Counting pairs by their shells: a lower bound on the ground-state energy of Sr¹⁸⁺

In Sr¹⁸⁺, 20 electrons move around a fixed nucleus of charge Z = 38. In atomic units their nonrelativistic Hamiltonian is H = Σ h_i + Σ 1/r_ij, with h = −½∇² − Z/r and the second sum over the 190 pairs. We bound the ground-state energy E in the continuum, by reducing H to a function of how many electrons are in each hydrogenic shell. Working is shown rounded, but the final bounds have been verified in exact and interval arithmetic. Bounds on E are rounded outwards, and the windows between them come from the printed numbers. Some other working uses unrounded values, so its last digits may not match, and a number printed as zero may only be small.

The shells K, L, M, N, O, … of h have n = 1, 2, 3, 4, 5, …, levels −722/n², and room for 2n² electrons. An electron in the continuum has h ≥ 0, so it does no better than one in a high shell. Without any repulsion the lowest occupation is K²L⁸M¹⁰, with the energy −722(2 + 8/4 + 10/9) = −3690.2. From above, the hydrogenic state 1s² 2s² 2p⁶ 3s² 3p⁶ 3d² ³F adds a repulsion of 809.5. Its orbitals do better with the separate charges 37.6 for 1s, 35.8 for 2s, 34 for 2p, 32.4 for 3s, 29.9 for 3p and 26.3 for 3d, made orthogonal in order of n, and give E ≤ −2952.1.

A constant repulsion for each type of pair
Name a pair's type A by its two shells, and let Π_A project on the antisymmetric pair states of that type. Let r_A be the largest eigenvalue of r₁₂ within A, and c_AB the norm of its block between A and B. If a state has parts a and b of those types, then with any positive weights y, 2|a||b| ≤ (y_B/y_A)|a|² + (y_A/y_B)|b|². So on any chosen set of types, the matrix of r₁₂ is at most Σ d_A Π_A, with d_A = r_A + Σ c_AB y_B/y_A summed over the other chosen types. Bazley's inequality says that 1/r₁₂ is at least the inverse of that matrix. So 1/r₁₂ ≥ Σ Π_A/d_A, and pairs of the other types keep no repulsion. Then E is at least the lowest energy of any occupation of the shells. Electrons beyond the shells of those types do best to fill the next shells in order, so we consider only occupations in which they do. Each type that we add raises the d of the others.

We quote r and c for Z = 1, rounded up, so that a pair's repulsion is Z/d. Roughly, r² is the sum of the two shells' mean square radii, and the root mean square radius of an s orbital is n√((5n² + 1)/2), or 1.73 for K, 6.48 for L, 14.4 for M and 25.5 for N. If only one occupation mattered, with p_A pairs of type A, the best y_A would be proportional to √p_A/d_A. For each try we optimize the weights against all occupations, to two digits and between 0.000001 and 1.

To choose which types to try at each step, we take the four lowest occupations, less any that lie above the lowest by more than 3% of the window between our two bounds. We rank the types that keep no repulsion in them by their total number of pairs divided by √(n⁴ + n′⁴), a rough measure of r for the shells n and n′. We try adding each of the top three, and the top two together, as far as there are that many. We stop when nothing is left to try, or when every try gains under 0.6% of the window (1.2% if it adds two types).

Start
Take the types within the shells up to L.
type | r | c to the types above | y
KK | 2.19 | – | 0.44
KL | 6.27 | 0.64 | 1
LL | 9.71 | 0.25, 0.88 | 0.9
The lowest occupation is K²L⁸M¹⁰, at −3690.2 + 38(1/4.16 + 16/7.34 + 28/10.81) = −3499.9. Next come K²L⁷M¹¹ at −3434.5 and K²L⁶M¹² at −3365.7. In K²L⁸M¹⁰ the couplings cost most for KL, whose d is 6.27 + (0.64·0.44 + 0.88·0.9)/1 = 7.34.

Step 1
In K²L⁸M¹⁰, the pairs that keep no repulsion are 20 KM, 80 LM and 45 MM.

When both of a type's shells are full, each of its pair states is occupied exactly once, so the mean eigenvalue of r₁₂ can replace the largest. That follows from keeping the block of r₁₂ as a matrix and using the convexity of 1/x. The means are 5.55 for KL and 7.72 for LL.

Some couplings are forbidden by the Pauli principle. In K²L⁸M¹⁰, a pair of type KL can't become LL. A pair's set of types may depend on the other electrons' shells, since those commute with everything that acts on the pair. So we can leave out any type for which they leave no room, and its coupling with it. An outer type then pays nothing for its coupling to a full inner shell, so the weights should fall steeply outwards, until an occupation with an inner hole comes down level with the lowest.
try | r | lowest occupations, within 0.8 | gain
add KM | 13.62 | K²L⁸M¹⁰ | 30.0
add LM | 16.81 | K²L⁸M¹⁰ | 130.8
add MM | 23.32 | K²L⁸M¹⁰ | 58.9
add LM and MM | 16.81 and 23.32 | K²L⁸M¹⁰ | 170.3
use the means | – | K²L⁸M¹⁰ | 31.5
drop the forbidden couplings | – | K²L⁸M¹⁰ | 33.5
Going by the gain for each type added, we add LM. Of the chosen types, it couples most to LL (c = 2.49) and KL (c = 0.42). The weights become 0.42 for KK, 1 for KL, 0.7 for LL and 0.87 for LM. The lowest occupation is K²L⁸M¹⁰, at −3690.2 + 38(1/4.46 + 16/7.52 + 28/14.21 + 80/19.37) = −3369.1. Next come K²L⁸M⁹N at −3349.7 and K²L⁸M⁸N² at −3330.3.

Step 2
In K²L⁸M¹⁰, the pairs that keep no repulsion are 20 KM and 45 MM.
try | r | lowest occupations, within 0.8 | gain
add KM | 13.62 | K²L⁸M¹⁰ | 25.5
add MM | 23.32 | K²L⁸M¹⁰ | 39.5
add KM and MM | 13.62 and 23.32 | K²L⁸M¹⁰ | 64.1
use the means | – | K²L⁸M¹⁰ | 21.8
drop the forbidden couplings | – | K²L⁸M¹⁰ and K²L⁷M¹¹ | 75.5
So we drop the forbidden couplings. The weights become 1 for KK, 0.0064 for KL, 0.0000032 for LL and 0.000001 for LM. The lowest occupation is K²L⁸M¹⁰, at −3690.2 + 38(1/2.19 + 16/6.27 + 28/10.49 + 80/16.81) = −3293.6. Next come K²L⁷M¹¹ at −3293.6 and K²L⁸M⁹N at −3276.6. In K²L⁸M¹⁰ the couplings cost most for LL, whose d is 9.71 + (2.49·0.000001)/0.0000032 = 10.49.

Step 3
In K²L⁸M¹⁰, the pairs that keep no repulsion are 20 KM and 45 MM.
try | r | lowest occupations, within 0.8 | gain
add KM | 13.62 | K²L⁸M¹⁰ and K²L⁷M¹¹ | 45.8
add MM | 23.32 | K²L⁸M¹⁰ and K²L⁷M¹¹ | 63.1
add KM and MM | 13.62 and 23.32 | K²L⁸M⁸N², K²L⁷M¹¹ and K²L⁸M⁹N | 105.1
use the means | – | K²L⁷M¹¹ | 20.4
Going by the gain for each type added, we add MM. Of the chosen types, it couples most to LM (c = 2.76) and LL (c = 1.26). The weights become 1 for KK, 0.028 for KL, 0.000011 for LL, 0.0000042 for LM and 0.0000011 for MM. The lowest occupation is K²L⁸M¹⁰, at −3690.2 + 38(1/2.19 + 16/6.27 + 28/10.79 + 80/17.53 + 45/23.32) = −3230.5. Next come K²L⁷M¹¹ at −3230.5 and K²L⁸M⁹N at −3227.5.

Step 4
In K²L⁸M¹⁰, the pairs that keep no repulsion are 20 KM.
try | r | lowest occupations, within 0.8 | gain
add KM | 13.62 | K²L⁸M⁸N², K²L⁷M¹¹ and K²L⁸M⁹N | 42.0
add LN | 26.99 | K²L⁷M¹¹ and K²L⁸M¹⁰ | −0.1
add MN | 33.43 | K²L⁸M¹⁰ and K²L⁷M¹¹ | −0.2
add KM and LN | 13.62 and 26.99 | K²L⁸M⁹N, K²L⁷M¹¹ and K²L⁸M⁸N² | 42.4
use the means | – | K²L⁷M¹¹ and K²L⁸M¹⁰ | 16.6
A negative gain comes only from our limits on the weights, since a new type with y → 0 would cost nothing. Going by the gain for each type added, we add KM. Of the chosen types, it couples most to KL (c = 1.82) and LM (c = 0.71). The weights become 1 for KK, 0.0049 for KL, 0.0000067 for LL, 0.0012 for KM, 0.0000034 for LM and 0.000001 for MM. The lowest occupation is K²L⁸M⁸N², at −3620.0 + 38(1/2.19 + 16/6.72 + 28/11.16 + 16/13.62 + 64/17.62 + 28/23.32) = −3188.5. Next come K²L⁷M¹¹ at −3188.4 and K²L⁸M⁹N at −3187.8.

Step 5
In K²L⁸M⁸N², the pairs that keep no repulsion are 4 KN, 16 LN, 16 MN and 1 NN.
try | r | lowest occupations, within 0.8 | gain
add KN | 24.07 | K²L⁸M⁸N², K²L⁷M¹¹ and K²L⁸M⁹N | 0.3
add LN | 26.99 | K²L⁸M⁹N, K²L⁷M¹¹ and K²L⁸M⁸N² | 0.4
add MN | 33.43 | K²L⁷M¹¹, K²L⁸M¹⁰ and K²L⁸M⁹N | 1.0
add LN and MN | 26.99 and 33.43 | K²L⁸M⁹N, K²L⁷M¹¹ and K²L⁸M¹⁰ | 0.8
use the means | – | K²L⁸M⁸N², K²L⁷M¹¹ and K²L⁸M⁹N | 12.7
So we use the means. The weights become 1 for KK, 0.003 for KL, 0.0000028 for LL, 0.0012 for KM, 0.0000022 for LM and 0.000001 for MM. The lowest occupation is K²L⁸M⁸N², at −3620.0 + 38(1/2.19 + 16/6.28 + 28/10.13 + 16/13.62 + 64/18.06 + 28/23.32) = −3175.9. Next come K²L⁷M¹¹ at −3175.8 and K²L⁸M⁹N at −3175.5. In K²L⁸M⁸N² the couplings cost most for LL, whose d is 7.72 + (2.49·0.0000022 + 1.26·0.000001)/0.0000028 = 10.13.

Step 6
In K²L⁸M⁸N², the pairs that keep no repulsion are 4 KN, 16 LN, 16 MN and 1 NN.
try | r | lowest occupations, within 0.8 | gain
add KN | 24.07 | K²L⁷M¹¹, K²L⁸M⁸N² and K²L⁸M⁹N | 0.0
add LN | 26.99 | K²L⁷M¹¹, K²L⁸M⁸N² and K²L⁸M⁹N | −0.3
add MN | 33.43 | K²L⁷M¹¹, K²L⁸M⁹N and K²L⁸M⁸N² | −0.2
add LN and MN | 26.99 and 33.43 | K²L⁷M¹¹, K²L⁸M⁹N and K²L⁸M⁸N² | −0.3
The gain is small, so we stop.

The proof
These are the types that we have chosen.
type | r | c to the types above | y
KK | 2.19 | – | 1
KL | 6.27 | 0.64 | 0.003
LL | 9.71 | 0.25, 0.88 | 0.0000028
KM | 13.62 | 0.27, 1.82, 0.41 | 0.0012
LM | 16.81 | 0.16, 0.42, 2.49, 0.71 | 0.0000022
MM | 23.32 | 0.05, 0.16, 1.26, 0.40, 2.76 | 0.000001
There are finitely many occupations to compare, and K²L⁸M⁸N² is the lowest of them all. So −3175.9 ≤ E ≤ −2952.1, a window of 223.8.

Where the repulsion went
The hydrogenic state's repulsion is 809.5. Replacing ⟨1/r₁₂⟩ by 1/⟨r₁₂⟩ in each of its pair states leaves 652.7. Using one distance for each type leaves 574.7. Paying for the couplings leaves 516.7. The occupation K²L⁸M⁸N² then lies another 2.3 below K²L⁸M¹⁰.

A second case, with the same method and notation
In Sr¹³⁺, 25 electrons move around a fixed nucleus of charge Z = 38. In atomic units their nonrelativistic Hamiltonian is H = Σ h_i + Σ 1/r_ij, with h = −½∇² − Z/r and the second sum over the 300 pairs. We bound the ground-state energy E in the continuum, by reducing H to a function of how many electrons are in each hydrogenic shell.

The shells K, L, M, N, O, … of h have n = 1, 2, 3, 4, 5, …, levels −722/n², and room for 2n² electrons. Without any repulsion the lowest occupation is K²L⁸M¹⁵, with the energy −722(2 + 8/4 + 15/9) = −4091.3. From above, the hydrogenic state 1s² 2s² 2p⁶ 3s² 3p⁶ 3d⁷ ⁴F adds a repulsion of 1181.2. Its orbitals do better with the separate charges 37.6 for 1s, 35.7 for 2s, 33.9 for 2p, 31.7 for 3s, 28.9 for 3p and 23.9 for 3d, made orthogonal in order of n, and give E ≤ −3050.7.

We quote r and c for Z = 1, rounded up, so that a pair's repulsion is Z/d. Roughly, r² is the sum of the two shells' mean square radii, and the root mean square radius of an s orbital is n√((5n² + 1)/2), or 1.73 for K, 6.48 for L, 14.4 for M and 25.5 for N.

Start
Take the types that occur in K²L⁸M¹⁵.
type | r | c to the types above | y
KK | 2.19 | – | 0.43
KL | 6.27 | 0.64 | 0.91
LL | 9.71 | 0.25, 0.88 | 0.65
KM | 13.62 | 0.27, 1.82, 0.41 | 0.55
LM | 16.81 | 0.16, 0.42, 2.49, 0.71 | 1
MM | 23.32 | 0.05, 0.16, 1.26, 0.40, 2.76 | 0.62
The occupation K²L⁸M¹⁵ now has the energy −4091.3 + 38(1/4.71 + 16/8.87 + 28/16.49 + 30/19.07 + 120/20.98 + 105/29.72) = −3538.8. The lowest occupation is K²L⁸M¹³N², at −4021.1 + 38(1/4.71 + 16/8.87 + 28/16.49 + 26/19.07 + 104/20.98 + 78/29.72) = −3540.1. Next come K²L⁸M¹⁴N at −3540.1 and K²L⁸M¹²N³ at −3538.8. In K²L⁸M¹³N² the couplings cost most for LM, whose d is 16.81 + (0.16·0.43 + 0.42·0.91 + 2.49·0.65 + 0.71·0.55 + 2.76·0.62)/1 = 20.98.

Step 1
In K²L⁸M¹³N², the pairs that keep no repulsion are 4 KN, 16 LN, 26 MN and 1 NN.

When both of a type's shells are full, each of its pair states is occupied exactly once, so the mean eigenvalue of r₁₂ can replace the largest. The means are 5.55 for KL and 7.72 for LL.

Some couplings are forbidden by the Pauli principle. In K²L⁸M¹⁵, a pair of type MM can't become LM.
try | r | lowest occupations, within 1 | gain
add KN | 24.07 | K²L⁸M¹⁴N and K²L⁸M¹³N² | 0.0
add LN | 26.99 | K²L⁸M¹⁴N and K²L⁸M¹³N² | 0.0
add MN | 33.43 | K²L⁸M¹⁴N and K²L⁸M¹⁵ | 0.5
add LN and MN | 26.99 and 33.43 | K²L⁸M¹⁴N and K²L⁸M¹⁵ | 0.5
use the means | – | K²L⁸M¹⁴N, K²L⁸M¹³N² and K²L⁸M¹⁵ | 15.7
drop the forbidden couplings | – | K²L⁸M⁸N⁷, K²L⁷M¹⁶, K²L⁷M¹⁵N and 2 more | 119.4
So we drop the forbidden couplings. The weights become 1 for KK, 0.0021 for KL, 0.0000041 for LL, 0.00063 for KM, 0.0000024 for LM and 0.000001 for MM. The lowest occupation is K²L⁸M⁸N⁷, at −3845.7 + 38(1/2.19 + 16/6.82 + 28/11.47 + 16/13.62 + 64/17.96 + 28/23.32) = −3420.7. Next come K²L⁷M¹⁶ at −3420.5 and K²L⁷M¹⁵N at −3420.3. In K²L⁸M⁸N⁷ the couplings cost most for LL, whose d is 9.71 + (2.49·0.0000024 + 1.26·0.000001)/0.0000041 = 11.47.

Step 2
In K²L⁸M⁸N⁷, the pairs that keep no repulsion are 14 KN, 56 LN, 56 MN and 21 NN.
try | r | lowest occupations, within 1 | gain
add KN | 24.07 | K²L⁸M⁹N⁶, K²L⁷M¹⁶, K²L⁸M¹⁰N⁵ and 2 more | 3.7
add LN | 26.99 | K²L⁷M¹⁶, K²L⁸M¹¹N⁴ and K²L⁸M¹⁰N⁵ | 7.6
add MN | 33.43 | K²L⁸M¹¹N⁴, K²L⁷M¹⁶, K²L⁸M¹²N³ and 2 more | 10.8
add LN and MN | 26.99 and 33.43 | K²L⁷M¹⁶, K²L⁸M¹²N³, K²L⁸M¹¹N⁴ and 1 more | 11.3
use the means | – | K²L⁷M¹⁴N², K²L⁸M⁸N⁷, K²L⁸M⁹N⁶ and 2 more | 13.6
So we use the means. The weights become 1 for KK, 0.00088 for KL, 0.0000022 for LL, 0.00038 for KM, 0.0000019 for LM and 0.000001 for MM. The lowest occupation is K²L⁷M¹⁴N², at −3920.9 + 38(1/2.19 + 14/7.06 + 21/12.43 + 28/17.84 + 98/21.15 + 91/28.56) = −3407.2. Next come K²L⁸M⁸N⁷ at −3407.0 and K²L⁸M⁹N⁶ at −3406.9. In K²L⁷M¹⁴N² the couplings cost most for LM, whose d is 16.81 + (2.49·0.0000022 + 2.76·0.000001)/0.0000019 = 21.15.

Step 3
In K²L⁷M¹⁴N², the pairs that keep no repulsion are 4 KN, 14 LN, 28 MN and 1 NN.
try | r | lowest occupations, within 1 | gain
add KN | 24.07 | K²L⁷M¹⁵N, K²L⁸M⁹N⁶, K²L⁷M¹⁴N² and 2 more | 1.5
add LN | 26.99 | K²L⁷M¹⁵N, K²L⁷M¹⁶, K²L⁸M¹¹N⁴ and 1 more | 2.8
add MN | 33.43 | K²L⁷M¹⁶, K²L⁸M⁹N⁶, K²L⁸M¹⁰N⁵ and 1 more | 4.2
add LN and MN | 26.99 and 33.43 | K²L⁷M¹⁶, K²L⁸M¹⁰N⁵, K²L⁸M⁹N⁶ and 2 more | 4.2
Going by the gain for each type added, we add MN. Of the chosen types, it couples most to MM (c = 5.37) and LM (c = 1.65). The weights become 1 for KK, 0.0096 for KL, 0.000025 for LL, 0.0054 for KM, 0.000026 for LM, 0.000016 for MM and 0.000001 for MN. The lowest occupation is K²L⁷M¹⁶, at −3991.1 + 38(1/2.20 + 14/7.30 + 21/13.14 + 32/16.86 + 112/20.97 + 120/28.14) = −3403.0. Next come K²L⁸M⁹N⁶ at −3402.9 and K²L⁸M¹⁰N⁵ at −3402.9.

Step 4
In K²L⁸M⁹N⁶, the pairs that keep no repulsion are 12 KN, 48 LN and 15 NN.
try | r | lowest occupations, within 1 | gain
add KN | 24.07 | K²L⁷M¹⁶, K²L⁸M¹⁰N⁵, K²L⁸M⁹N⁶ and 1 more | 0.0
add LN | 26.99 | K²L⁷M¹⁶, K²L⁸M¹⁰N⁵, K²L⁸M⁹N⁶ and 2 more | 0.0
add NN | 42.95 | K²L⁸M¹⁰N⁵, K²L⁷M¹⁶, K²L⁸M⁹N⁶ and 2 more | −0.2
add KN and LN | 24.07 and 26.99 | K²L⁷M¹⁶, K²L⁸M¹⁰N⁵, K²L⁸M⁹N⁶ and 2 more | 0.0
A negative gain comes only from our limits on the weights, since a new type with y → 0 would cost nothing. Nothing here helps, so we stop.

The proof
These are the types that we have chosen.
type | r | c to the types above | y
KK | 2.19 | – | 1
KL | 6.27 | 0.64 | 0.0096
LL | 9.71 | 0.25, 0.88 | 0.000025
KM | 13.62 | 0.27, 1.82, 0.41 | 0.0054
LM | 16.81 | 0.16, 0.42, 2.49, 0.71 | 0.000026
MM | 23.32 | 0.05, 0.16, 1.26, 0.40, 2.76 | 0.000016
MN | 33.43 | 0.05, 0.12, 0.78, 0.21, 1.65, 5.37 | 0.000001
There are finitely many occupations to compare, and K²L⁷M¹⁶ is the lowest of them all. So −3403.0 ≤ E ≤ −3050.7, a window of 352.3.

Where the repulsion went
The hydrogenic state's repulsion is 1181.2. Replacing ⟨1/r₁₂⟩ by 1/⟨r₁₂⟩ in each of its pair states leaves 960.4. Using one distance for each type leaves 790.8. Paying for the couplings leaves 703.2. The occupation K²L⁷M¹⁶ then lies another 14.8 below K²L⁸M¹⁵.

A third case, with the same method and notation
In Rb⁹⁺, 28 electrons move around a fixed nucleus of charge Z = 37. In atomic units their nonrelativistic Hamiltonian is H = Σ h_i + Σ 1/r_ij, with h = −½∇² − Z/r and the second sum over the 378 pairs. We bound the ground-state energy E in the continuum, by reducing H to a function of how many electrons are in each hydrogenic shell.

The shells K, L, M, N, O, … of h have n = 1, 2, 3, 4, 5, …, levels −684.5/n², and room for 2n² electrons. Without any repulsion the lowest occupation is K²L⁸M¹⁸, with the energy −684.5(2 + 8/4 + 18/9) = −4107. From above, the hydrogenic state 1s² 2s² 2p⁶ 3s² 3p⁶ 3d¹⁰ ¹S adds a repulsion of 1405. Its orbitals do better with the separate charges 36.6 for 1s, 34.7 for 2s, 32.8 for 2p, 30.5 for 3s, 27.5 for 3p and 21.4 for 3d, made orthogonal in order of n, and give E ≤ −2900.

Start
Take the types that occur in K²L⁸M¹⁸.
type | r | c to the types above | y
KK | 2.19 | – | 0.44
KL | 6.27 | 0.64 | 0.94
LL | 9.71 | 0.25, 0.88 | 0.67
KM | 13.62 | 0.27, 1.82, 0.41 | 0.55
LM | 16.81 | 0.16, 0.42, 2.49, 0.71 | 1
MM | 23.32 | 0.05, 0.16, 1.26, 0.40, 2.76 | 0.61
The occupation K²L⁸M¹⁸ now has the energy −4107 + 37(1/4.71 + 16/8.81 + 28/16.31 + 36/19.18 + 144/21.02 + 153/29.87) = −3456. The lowest occupation is K²L⁸M¹³N⁵, at −3941 + 37(1/4.71 + 16/8.81 + 28/16.31 + 26/19.18 + 104/21.02 + 78/29.87) = −3472. Next come K²L⁸M¹²N⁶ at −3472 and K²L⁸M¹⁴N⁴ at −3471. In K²L⁸M¹³N⁵ the couplings cost most for LM, whose d is 16.81 + (0.16·0.44 + 0.42·0.94 + 2.49·0.67 + 0.71·0.55 + 2.76·0.61)/1 = 21.02.

Step 1
In K²L⁸M¹³N⁵, the pairs that keep no repulsion are 10 KN, 40 LN, 65 MN and 10 NN.

When both of a type's shells are full, each of its pair states is occupied exactly once, so the mean eigenvalue of r₁₂ can replace the largest. The means are 5.55 for KL, 7.72 for LL, 11.62 for KM, 12.74 for LM and 16.51 for MM.

Some couplings are forbidden by the Pauli principle. In K²L⁸M¹⁸, a pair of type LM can't become MM.
try | r | lowest occupations, within 1 | gain
add KN | 24.07 | K²L⁸M¹⁴N⁴, K²L⁸M¹³N⁵ and K²L⁸M¹⁵N³ | 3
add LN | 26.99 | K²L⁸M¹⁵N³ and K²L⁸M¹⁶N² | 7
add MN | 33.43 | K²L⁸M¹⁷N, K²L⁸M¹⁶N², K²L⁸M¹⁸ and 1 more | 13
add LN and MN | 26.99 and 33.43 | K²L⁸M¹⁷N, K²L⁸M¹⁶N², K²L⁸M¹⁸ and 1 more | 13
use the means | – | K²L⁸M¹³N⁵ and K²L⁸M¹⁴N⁴ | 16
drop the forbidden couplings | – | K²L⁸M⁸N¹⁰, K²L⁷M¹⁵N⁴, K²L⁸M⁷N¹¹ and 2 more | 113
So we drop the forbidden couplings. The weights become 1 for KK, 0.00058 for KL, 0.0000043 for LL, 0.00016 for KM, 0.0000025 for LM and 0.000001 for MM. The lowest occupation is K²L⁸M⁸N¹⁰, at −3774 + 37(1/2.19 + 16/6.77 + 28/11.45 + 16/13.62 + 64/17.91 + 28/23.32) = −3359. Next come K²L⁷M¹⁵N⁴ at −3359 and K²L⁸M⁷N¹¹ at −3359. In K²L⁸M⁸N¹⁰ the couplings cost most for LL, whose d is 9.71 + (2.49·0.0000025 + 1.26·0.000001)/0.0000043 = 11.45.

Step 2
In K²L⁸M⁸N¹⁰, the pairs that keep no repulsion are 20 KN, 80 LN, 80 MN and 45 NN.
try | r | lowest occupations, within 1 | gain
add LN | 26.99 | K²L⁸M¹²N⁶, K²L⁷M¹⁶N³, K²L⁸M¹¹N⁷ and 1 more | 22
add MN | 33.43 | K²L⁷M¹⁷N², K²L⁸M²N¹⁶, K²L⁸M³N¹⁵ and 7 more | 34
add NN | 42.95 | K²L⁷M¹⁶N³, K²L⁸M¹⁰N⁸, K²L⁸M¹¹N⁷ and 1 more | 11
add LN and MN | 26.99 and 33.43 | K²L⁷M¹⁷N², K²L⁸M¹⁶N², KL⁸M¹⁸N and 2 more | 39
use the means | – | K²L⁷M¹⁴N⁵, K²L⁸M⁸N¹⁰, K²L⁷M¹³N⁶ and 1 more | 13
Going by the gain for each type added, we add MN. Of the chosen types, it couples most to MM (c = 5.37) and LM (c = 1.65). The weights become 1 for KK, 0.0008 for KL, 0.0000062 for LL, 0.00035 for KM, 0.000005 for LM, 0.0000034 for MM and 0.000001 for MN. The lowest occupation is K²L⁷M¹⁷N², at −3945 + 37(1/2.19 + 14/7.08 + 21/11.84 + 34/17.79 + 119/22.10 + 136/28.96 + 34/59.94) = −3325. Next come K²L⁸M²N¹⁶ at −3325 and K²L⁸M³N¹⁵ at −3325.

Step 3
In K²L⁷M¹⁷N², the pairs that keep no repulsion are 4 KN, 14 LN and 1 NN.
try | r | lowest occupations, within 1 | gain
add KN | 24.07 | K²L⁷M¹⁷N², K²L⁸M¹³N⁵, K²L⁸M¹⁴N⁴ and 6 more | 3
add LN | 26.99 | K²L⁷M¹⁷N², K²L⁸M¹⁶N², KL⁸M¹⁸N and 2 more | 5
add NN | 42.95 | K²L⁷M¹⁷N², K²L⁸M¹³N⁵, K²L⁸M¹²N⁶ and 6 more | 2
add LN and NN | 26.99 and 42.95 | K²L⁷M¹⁷N², K²L⁸M¹⁵N³, K²L⁸M¹⁶N² and 2 more | 5
use the means | – | K²L⁷M¹⁷N², K²L⁷M¹⁶N³, K²L⁸M²N¹⁶ and 8 more | 7
So we use the means. The weights become 1 for KK, 0.00058 for KL, 0.000004 for LL, 0.00039 for KM, 0.000005 for LM, 0.0000034 for MM and 0.000001 for MN. The lowest occupation is K²L⁷M¹⁷N², at −3945 + 37(1/2.19 + 14/7.50 + 21/13.02 + 34/16.34 + 119/21.01 + 136/28.96 + 34/59.94) = −3318. Next come K²L⁷M¹⁶N³ at −3318 and K²L⁸M²N¹⁶ at −3318. In K²L⁷M¹⁷N² the couplings cost most for LM, whose d is 16.81 + (2.49·0.000004 + 2.76·0.0000034 + 1.65·0.000001)/0.000005 = 21.01.

Step 4
In K²L⁷M¹⁷N², the pairs that keep no repulsion are 4 KN, 14 LN and 1 NN.
try | r | lowest occupations, within 1 | gain
add KN | 24.07 | K²L⁷M¹⁷N², K²L⁷M¹⁶N³, K²L⁸M¹⁴N⁴ and 3 more | 1
add LN | 26.99 | K²L⁷M¹⁷N², K²L⁷M¹⁶N³ and K²L⁸M¹⁶N² | 2
add NN | 42.95 | K²L⁷M¹⁶N³, K²L⁸M¹¹N⁷, K²L⁸M¹²N⁶ and 7 more | 0
add LN and NN | 26.99 and 42.95 | K²L⁷M¹⁷N², K²L⁷M¹⁶N³ and K²L⁸M¹⁶N² | 2
The gain is small, so we stop.

The proof
These are the types that we have chosen.
type | r | c to the types above | y
KK | 2.19 | – | 1
KL | 6.27 | 0.64 | 0.00058
LL | 9.71 | 0.25, 0.88 | 0.000004
KM | 13.62 | 0.27, 1.82, 0.41 | 0.00039
LM | 16.81 | 0.16, 0.42, 2.49, 0.71 | 0.000005
MM | 23.32 | 0.05, 0.16, 1.26, 0.40, 2.76 | 0.0000034
MN | 33.43 | 0.05, 0.12, 0.78, 0.21, 1.65, 5.37 | 0.000001
There are finitely many occupations to compare, and K²L⁷M¹⁷N² is the lowest of them all. So −3319 ≤ E ≤ −2900, a window of 419.

Where the repulsion went
The hydrogenic state's repulsion is 1405. Replacing ⟨1/r₁₂⟩ by 1/⟨r₁₂⟩ in each of its pair states leaves 1145. Using one distance for each type leaves 1133. Paying for the couplings leaves 1093. The occupation K²L⁷M¹⁷N² then lies another 304 below K²L⁸M¹⁸.

A fourth case, with the same method and notation
In Sr⁶⁺, 32 electrons move around a fixed nucleus of charge Z = 38. In atomic units their nonrelativistic Hamiltonian is H = Σ h_i + Σ 1/r_ij, with h = −½∇² − Z/r and the second sum over the 496 pairs. We bound the ground-state energy E in the continuum, by reducing H to a function of how many electrons are in each hydrogenic shell.

The shells K, L, M, N, O, … of h have n = 1, 2, 3, 4, 5, …, levels −722/n², and room for 2n² electrons. Without any repulsion the lowest occupation is K²L⁸M¹⁸N⁴, with the energy −722(2 + 8/4 + 18/9 + 4/16) = −4512. From above, the hydrogenic state 1s² 2s² 2p⁶ 3s² 3p⁶ 3d¹⁰ 4s² 4p² ³P adds a repulsion of 1661. Its orbitals do better with the separate charges 37.5 for 1s, 35.5 for 2s, 33.8 for 2p, 31.5 for 3s, 28.4 for 3p, 22.3 for 3d, 26.1 for 4s and 22.4 for 4p, made orthogonal in order of n, and give E ≤ −3100.

We quote r and c for Z = 1, rounded up, so that a pair's repulsion is Z/d. Roughly, r² is the sum of the two shells' mean square radii, and the root mean square radius of an s orbital is n√((5n² + 1)/2), or 1.73 for K, 6.48 for L, 14.4 for M, 25.5 for N and 39.7 for O.

Start
Take the types that occur in K²L⁸M¹⁸N⁴.
type | r | c to the types above | y
KK | 2.19 | – | 0.37
KL | 6.27 | 0.64 | 0.78
LL | 9.71 | 0.25, 0.88 | 0.5
KM | 13.62 | 0.27, 1.82, 0.41 | 0.57
LM | 16.81 | 0.16, 0.42, 2.49, 0.71 | 1
MM | 23.32 | 0.05, 0.16, 1.26, 0.40, 2.76 | 0.74
KN | 24.07 | 0.17, 0.77, 0.20, 3.78, 0.36, 0.16 | 0.061
LN | 26.99 | 0.10, 0.24, 1.05, 0.44, 3.80, 1.84, 0.73 | 0.12
MN | 33.43 | 0.05, 0.12, 0.78, 0.21, 1.65, 5.37, 0.30, 2.25 | 0.26
NN | 42.95 | 0.02, 0.05, 0.26, 0.11, 0.64, 3.13, 0.25, 1.17, 5.63 | 0.000001
The lowest occupation is K²L⁸M¹⁸N⁴, at −4512 + 38(1/4.92 + 16/9.30 + 28/19.26 + 36/19.00 + 144/21.80 + 153/30.60 + 8/82.47 + 32/83.58 + 72/58.56 + 6/4814792.95) = −3806. Next come K²L⁸M¹⁸N³O at −3806 and K²L⁸M¹⁸N²O² at −3806. In K²L⁸M¹⁸N⁴ the couplings cost most for LM, whose d is 16.81 + (0.16·0.37 + 0.42·0.78 + 2.49·0.5 + 0.71·0.57 + 2.76·0.74 + 0.36·0.061 + 3.80·0.12 + 1.65·0.26 + 0.64·0.000001)/1 = 21.80.

Step 1
In K²L⁸M¹⁸N³O, the pairs that keep no repulsion are 2 KO, 8 LO, 18 MO and 3 NO.

When both of a type's shells are full, each of its pair states is occupied exactly once, so the mean eigenvalue of r₁₂ can replace the largest. The means are 5.55 for KL, 7.72 for LL, 11.62 for KM, 12.74 for LM and 16.51 for MM.

Some couplings are forbidden by the Pauli principle. In K²L⁸M¹⁸N⁴, a pair of type NN can't become MN.
try | r | lowest occupations, within 2 | gain
add KO | 37.54 | K²L⁸M¹⁸N⁴, K²L⁸M¹⁸N³O, K²L⁸M¹⁸N²O² and 2 more | 0
add LO | 40.34 | K²L⁸M¹⁸N⁴, K²L⁸M¹⁸N³O, K²L⁸M¹⁸N²O² and 2 more | 0
add MO | 46.49 | K²L⁸M¹⁸N⁴, K²L⁸M¹⁸N³O, K²L⁸M¹⁸N²O² and 2 more | 0
add LO and MO | 40.34 and 46.49 | K²L⁸M¹⁸N⁴, K²L⁸M¹⁸N³O, K²L⁸M¹⁸N²O² and 2 more | 0
use the means | – | K²L⁸M¹⁷N⁴O, K²L⁸M¹⁷N⁵, K²L⁸M¹⁷N³O² and 3 more | 23
drop the forbidden couplings | – | K²L⁷M¹⁷N⁵O, K²L⁷M¹⁷N⁶, K²L⁸M¹⁷O⁵ and 8 more | 166
So we drop the forbidden couplings. The weights become 1 for KK, 0.0048 for KL, 0.00004 for LL, 0.0023 for KM, 0.000041 for LM, 0.000024 for MM, 0.00021 for KN, 0.0000045 for LN, 0.000007 for MN and 0.000001 for NN. The lowest occupation is K²L⁷M¹⁷N⁵O, at −4326 + 38(1/2.19 + 14/7.19 + 21/12.52 + 34/17.78 + 119/21.57 + 136/30.08 + 10/83.17 + 35/74.71 + 85/63.76 + 10/113.86) = −3640. Next come K²L⁷M¹⁷N⁶ at −3640 and K²L⁸M¹⁷O⁵ at −3640. In K²L⁷M¹⁷N⁵O the couplings cost most for LM, whose d is 16.81 + (2.49·0.00004 + 2.76·0.000024 + 3.80·0.0000045 + 1.65·0.000007 + 0.64·0.000001)/0.000041 = 21.57.

Step 2
In K²L⁷M¹⁷N⁵O, the pairs that keep no repulsion are 2 KO, 7 LO, 17 MO and 5 NO.
try | r | lowest occupations, within 2 | gain
add KO | 37.54 | K²L⁷M¹⁷N⁶, K²L⁸M¹⁷O⁵, K²L⁷M¹⁷N⁵O and 6 more | 1
add LO | 40.34 | K²L⁷M¹⁷N⁶, K²L⁸M¹⁷O⁵, K²L⁸M¹⁷NO⁴ and 9 more | 4
add MO | 46.49 | K²L⁷M¹⁷N⁶, K²L⁸M¹⁷N²O³, K²L⁸M¹⁷NO⁴ and 8 more | 6
add LO and MO | 40.34 and 46.49 | K²L⁷M¹⁷N⁶, K²L⁸M¹⁷N²O³, K²L⁸M¹⁶N⁶ and 9 more | 6
use the means | – | K²L⁷M¹⁷N³O³, K²L⁷M¹⁷N⁴O², K²L⁷M¹⁶N⁷ and 9 more | 6
Going by the gain for each type added, we add MO. Of the chosen types, it couples most to MN (c = 6.73) and NN (c = 4.39). The weights become 1 for KK, 0.0033 for KL, 0.000028 for LL, 0.0016 for KM, 0.00003 for LM, 0.000019 for MM, 0.00029 for KN, 0.0000056 for LN, 0.0000075 for MN, 0.0000011 for NN and 0.0000012 for MO. The lowest occupation is K²L⁷M¹⁷N⁶, at −4342 + 38(1/2.19 + 14/7.23 + 21/12.83 + 34/18.08 + 119/22.06 + 136/30.66 + 12/53.75 + 42/56.22 + 102/57.22 + 15/109.54) = −3634. Next come K²L⁸M¹⁷N²O³ at −3634 and K²L⁸M¹⁷NO⁴ at −3634.

Step 3
In K²L⁸M¹⁷N²O³, the pairs that keep no repulsion are 6 KO, 24 LO, 6 NO and 3 OO.
try | r | lowest occupations, within 2 | gain
add KO | 37.54 | K²L⁸M¹⁶N⁶, K²L⁷M¹⁷N⁶, K²L⁸M¹⁷N²O³ and 8 more | 0
add LO | 40.34 | K²L⁷M¹⁷N⁶, K²L⁸M¹⁷N²O³, K²L⁸M¹⁶N⁶ and 9 more | 0
add NO | 56.08 | K²L⁸M¹⁶N⁶, K²L⁷M¹⁷N⁶, K²L⁸M¹⁷NO⁴ and 8 more | 0
add KO and LO | 37.54 and 40.34 | K²L⁸M¹⁷N²O³, K²L⁷M¹⁷N⁶, K²L⁸M¹⁶N⁶ and 9 more | 0
use the means | – | K²L⁷M¹⁷N⁵O, K²L⁷M¹⁷N⁶, K²L⁷M¹⁷N⁴O² and 10 more | 5
So we use the means. The weights become 1 for KK, 0.0027 for KL, 0.00002 for LL, 0.0017 for KM, 0.000025 for LM, 0.000019 for MM, 0.00032 for KN, 0.000005 for LN, 0.0000079 for MN, 0.000001 for NN and 0.000001 for MO. The lowest occupation is K²L⁷M¹⁷N⁵O, at −4326 + 38(1/2.19 + 14/7.52 + 21/13.43 + 34/17.24 + 119/22.24 + 136/29.95 + 10/50.70 + 35/54.33 + 85/54.56 + 10/113.67 + 17/176.82) = −3629. Next come K²L⁷M¹⁷N⁶ at −3629 and K²L⁷M¹⁷N⁴O² at −3629. In K²L⁷M¹⁷N⁵O the couplings cost most for LM, whose d is 16.81 + (2.49·0.00002 + 2.76·0.000019 + 3.80·0.000005 + 1.65·0.0000079 + 0.64·0.000001 + 0.90·0.000001)/0.000025 = 22.24.

Step 4
In K²L⁷M¹⁷N⁵O, the pairs that keep no repulsion are 2 KO, 7 LO and 5 NO.
try | r | lowest occupations, within 2 | gain
add KO | 37.54 | K²L⁷M¹⁷N⁵O, K²L⁷M¹⁷N⁶, K²L⁷M¹⁷N⁴O² and 9 more | 0
add LO | 40.34 | K²L⁷M¹⁷N⁵O, K²L⁷M¹⁷N⁶, K²L⁸M¹⁶N⁴O² and 12 more | 0
add NO | 56.08 | K²L⁷M¹⁷N⁶, K²L⁷M¹⁷N⁵O, K²L⁷M¹⁷N⁴O² and 10 more | 0
add KO and LO | 37.54 and 40.34 | K²L⁷M¹⁷N⁵O, K²L⁷M¹⁷N⁶, K²L⁸M¹⁶N⁴O² and 12 more | 0
The gain is small, so we stop.

The proof
These are the types that we have chosen.
type | r | c to the types above | y
KK | 2.19 | – | 1
KL | 6.27 | 0.64 | 0.0027
LL | 9.71 | 0.25, 0.88 | 0.00002
KM | 13.62 | 0.27, 1.82, 0.41 | 0.0017
LM | 16.81 | 0.16, 0.42, 2.49, 0.71 | 0.000025
MM | 23.32 | 0.05, 0.16, 1.26, 0.40, 2.76 | 0.000019
KN | 24.07 | 0.17, 0.77, 0.20, 3.78, 0.36, 0.16 | 0.00032
LN | 26.99 | 0.10, 0.24, 1.05, 0.44, 3.80, 1.84, 0.73 | 0.000005
MN | 33.43 | 0.05, 0.12, 0.78, 0.21, 1.65, 5.37, 0.30, 2.25 | 0.0000079
NN | 42.95 | 0.02, 0.05, 0.26, 0.11, 0.64, 3.13, 0.25, 1.17, 5.63 | 0.000001
MO | 46.49 | 0.03, 0.09, 0.47, 0.14, 0.90, 2.18, 0.19, 1.77, 6.73, 4.39 | 0.000001
There are finitely many occupations to compare, and K²L⁷M¹⁷N⁵O is the lowest of them all. So −3630 ≤ E ≤ −3100, a window of 530.

Where the repulsion went
The hydrogenic state's repulsion is 1661. Replacing ⟨1/r₁₂⟩ by 1/⟨r₁₂⟩ in each of its pair states leaves 1351. Using one distance for each type leaves 1309. Paying for the couplings leaves 1204. The occupation K²L⁷M¹⁷N⁵O then lies another 321 below K²L⁸M¹⁸N⁴.